Consistent marginals for the spin-(1, ½) Ising bond-alternating chain with a field along z

Each cell n ∈ ℤ has spins aₙ and bₙ of lengths 1 and ½ (ħ = 1), and

H = Σₙ [−aˣₙbˣₙ − 0.5 (bˣₙaˣₙ₊₁ + aᶻₙ + bᶻₙ)].

Bound the ground-state energy per cell, e, by requiring a cluster's density matrix to look translation invariant.

Gaps and percentages come from the printed, rounded numbers, unless stated otherwise.

On the consecutive sites a₁, b₁, a₂, sharing each term equally among its copies gives

K = −aˣ₁bˣ₁ − (1/2) (bˣ₁aˣ₂ + bᶻ₁) − (1/4) (aᶻ₁ + aᶻ₂),

whose translates add up to H. The sectors of K begin at −0.99114 for even parity of the number of steps down from all spins up and −0.942 for odd. So e ≥ −0.9912 (bounds are verified and rounded outwards). Averaged over translations, the true state has the same reduced density matrix (marginal) on a₁ and a₂, and minimizing ⟨K⟩ under that condition raises the bound to −0.9796. To see what matters, each row below requires one more operator to have the same mean on all its copies in the cluster. Each was picked for its gain and simplicity, from up to 13 tried at that step.

operator | copies' means in the previous optimal density matrix | e ≥ | part of the full gain so far
aᶻₙ | 0.64, 0.82 | −0.9805 | 92%
(aˣₙ)² | 0.762, 0.779 | −0.9796 | 100%

The multipliers of these conditions add terms that cancel between translates. Rounded, they give the certificate

K′ = −aˣ₁bˣ₁ − 0.5 bˣ₁aˣ₂ − 0.45 aᶻ₁ − 0.05 aᶻ₂ − 0.5 bᶻ₁ − 0.1 (aˣ₁)² + 0.1 (aˣ₂)².

The sectors of K′ begin at −0.9796 for even parity and −0.961 for odd. So e ≥ −0.9796.

On a₁…b₂, equal shares give −0.9848, and equal marginals on a₁b₁ and a₂b₂ give −0.9694.

operator | copies' means in the previous optimal density matrix | e ≥ | part of the full gain so far | lost if only this row is dropped (from unrounded values)
aᶻₙ | 0.78, 0.59 | −0.9766 | 53% | 29%
bᶻₙ | 0.22, 0.33 | −0.9700 | 96% | 44%
(aˣₙ)² | 0.793, 0.777 | −0.9695 | 99% | 4%

Rounded, the multipliers of these conditions give

K″ = −0.5 aˣ₁bˣ₁ − 0.5 aˣ₂bˣ₂ − 0.5 bˣ₁aˣ₂ − 0.1 aᶻ₁ − 0.4 aᶻ₂ − 0.35 bᶻ₁ − 0.15 bᶻ₂ + 0.05 (aˣ₁)² − 0.05 (aˣ₂)².

The sectors of K″ begin at −0.96993 for even parity and −0.952 for odd. So e ≥ −0.9700. The last row's −0.9695 uses the multipliers before rounding, and the full −0.9694 uses all the conditions, in separate certificates.

Matrix-product states of bond dimension χ give e ≤ −0.9578 (χ = 2) and −0.9579 (χ = 4 to 32). The best product state found has −0.95015, so the correlation energy is about 0.00775. The table's three lower bounds impose no condition, equal means for the terms of H, and equal marginals. The gap from the third to −0.9579 is given relative to the correlation energy.

best cluster tried of each length | states | no condition | terms of H | marginals | gap | time
a₁b₁a₂ | 18 | −0.9912 | −0.9805 | −0.9796 | 280% | 0.01 s
a₁…b₂ | 36 | −0.9848 | −0.970 | −0.9694 | 148% | 0.02 s
a₁…a₃ | 108 | −0.983 | −0.9643 | −0.9632 | 68% | 0.06 s
a₁…b₃ | 216 | −0.973 | −0.9620 | −0.9618 | 50% | 0.2 s
b₁…b₄ | 432 | −0.972 | −0.9604 | −0.9602 | 30% | 2 s

Hence −0.9602 ≤ e ≤ −0.9579. The lower bound comes from the marginals on b₁…b₄, by a separate certificate that is not printed. On b₁…b₄, operators outside H close 8% of the gap left at −0.9604.

uncertified mean | optimum on 3 spins | on 7 | trial state
aˣₙbˣₙ | 0.330 | 0.352 | 0.361
bˣₙaˣₙ₊₁ | 0.330 | 0.335 | 0.346
aᶻₙ | 0.713 | 0.643 | 0.624
bᶻₙ | 0.256 | 0.237 | 0.223
(aˣₙ)² | 0.768 | 0.796 | 0.806

The optimum has entropy under 0.01 bits on a₁b₁a₂ but 0.77 on a₁, a drop that no translation-invariant state can have. On b₁…b₄ the drop is 0.59 bits.

With coefficient g on O = aᶻₙ + bᶻₙ, equal marginals within a₁…b₃ and freshly optimized trial states with χ ≤ 16 give:

g | e ≥ | e ≤ | product state | gap | ⟨O⟩ at the optimum | in the trial state
−0.25 | −0.801884 | −0.801865 | −0.801474 | 4.9% | 0.414 | 0.414
−0.5 | −0.9618 | −0.9579 | −0.95015 | 50% | 0.892 | 0.847
−0.75 | −1.2433 | −1.2400 | −1.1859 | 6.1% | 1.292 | 1.312
−1 | −1.58311 | −1.58236 | −1.50231 | 0.94% | 1.405 | 1.408
−1.5 | −2.303373 | −2.303281 | −2.250000 | 0.17% | 1.463 | 1.463